A strict-correlation bound on the ground state of five electrons hopping on 8 sites of a simple cubic lattice

A finite lattice model has five spin-½ electrons, at most two per site. The sites are A (0,1,0), B (1,1,0), C (0,0,1), D (0,1,1), E (1,1,1), F (2,1,1), G (1,1,2), H (1,2,2). The screened pair energy 100 exp(−r/5)/r is rounded to w = 82, 53, 41, 34, 29, 25 at squared distances r² = 1, 2, 3, 4, 5, 6. A pair on one site has w = 250. An attraction −w to each of F, G and H (−250 on the site itself) gives the rounded site energies v = A −83, B −116, C −95, D −128, E −217, F −344, G −385, H −373. With n_i counting the particles on site i, the Hamiltonian is Ĥ = T + Σ v_i n_i + W, where W is the total repulsion and T hops with amplitude −t = −30 along the bonds AB, AD, BE, CD, DE, EF, EG, GH. E₀ is its lowest eigenvalue.

Bounds are rounded outwards (lower ones down, upper ones up). Gaps come from the printed numbers.

The pair energies are
    A   B   C   D   E   F   G   H
A 250  82  53  82  53  29  29  25
B     250  41  53  82  53  34  29
C         250  82  53  29  41  25
D             250  82  34  53  41
E                 250  82  82  53
F                     250  53  41
G                         250  82
H                             250

Upper bounds. Without hopping, a best configuration (list of occupied sites) is AFGHH, with repulsion 29 + 29 + 25 + 25 + 53 + 41 + 41 + 82 + 82 + 250 = 657 and site energy −1558, so E₀ ≤ −901. A trial vector from diagonalizing 1568 states of least |S_z| gives E₀ ≤ −1015.37, with ⟨n⟩ = A 0.37, B 0.22, C 0.17, D 0.35, E 0.41, F 1.24, G 1.11, H 1.12 (rounding makes them total 4.99). Gaps are relative to the 114.37 that hopping gains.

Lower bounds. For any potential u, Ĥ = (T + Σ (v_i + u_i) n_i) + (W − Σ u_i n_i). The first part describes free fermions, and is at least the sum of its lowest filled levels, which are rounded down here. The second is classical, and is at least its minimum over the 504 configurations.
1. Take u = 0. The filled levels sum to −2·412.75 − 2·354.82 − 346.67 = −1881.81. The classical minimum is 407, at ABCFH (tied with ACFGH). So E₀ ≥ −1474.81 (gap 402%).
2. Take u = −v, which leaves bare hopping. The filled levels sum to −2·72.15 − 2·36.88 − 20.19 = −238.25. The classical minimum is 657 − 1558 = −901, at AFGHH (tied with CFGHH). So E₀ ≥ −1139.25 (gap 108%).
3. Take the mean field of the trial occupations, Σ_{j≠i} w_ij ⟨n_j⟩ + 125⟨n_i⟩, rounded and shifted: u = (10, 43, 0, 70, 169, 123, 164, 128). The filled levels sum to −2·266.88 − 2·226.98 − 203.81 = −1191.53. The classical minimum is 529 − 594 = −65, at AEFGH. So E₀ ≥ −1256.53 (gap 211%).
4. Maximize over u, which is Kohn–Sham theory with the strictly correlated functional, and round: u = (0, 29, 12, 58, 143, 226, 266, 251). The filled levels sum to −2·163.79 − 2·141.97 − 122.71 = −734.23. The classical minimum is 529 − 886 = −357, at AEFGH (tied with BDFGH and CEFGH). So E₀ ≥ −1091.23 (gap 66%).

Before u is rounded, mixtures of the free ground states and of the classical minima share one density, A 0.47, B 0.41, C 0.12, D 0.41, E 0.59, F 1.00, G 1.00, H 1.00 (uncertified). The determinant of the filled levels is itself a trial state, with energy at most −916.6. The gap of 75.86 has two sources: the trial vector lies 39.63 above step 4's sum of levels and 36.23 above its classical minimum. Eight of the vector's likeliest configurations are
configuration | repulsion W | Σu | W − Σu above its minimum | probability
AEFGH | 529 | 886 | 0 | 0.121
DEFGH | 603 | 944 | 16 | 0.092
DFFGH | 682 | 1027 | 12 | 0.079
AFFGH | 632 | 969 | 20 | 0.075
AFGGH | 673 | 1009 | 21 | 0.056
CEFGH | 541 | 898 | 0 | 0.052
BDFGH | 473 | 830 | 0 | 0.047
BEFGH | 591 | 915 | 33 | 0.041

Changing the hopping, with u optimized anew and each gap relative to that hopping's gain:
t | E₀ ≥, with u = 0 | E₀ ≥, best u | E₀ ≤ | gap
2 | −1453.1 | −904.46 | −902.96 | 77%
5 | −1453.5 | −917.74 | −909.71 | 92%
15 | −1457.6 | −982.75 | −943.74 | 91%
30 | −1474.9 | −1091.23 | −1015.37 | 66%
50 | −1531.2 | −1236.68 | −1131.12 | 46%
200 | −2455.9 | −2333.64 | −2188.19 | 11%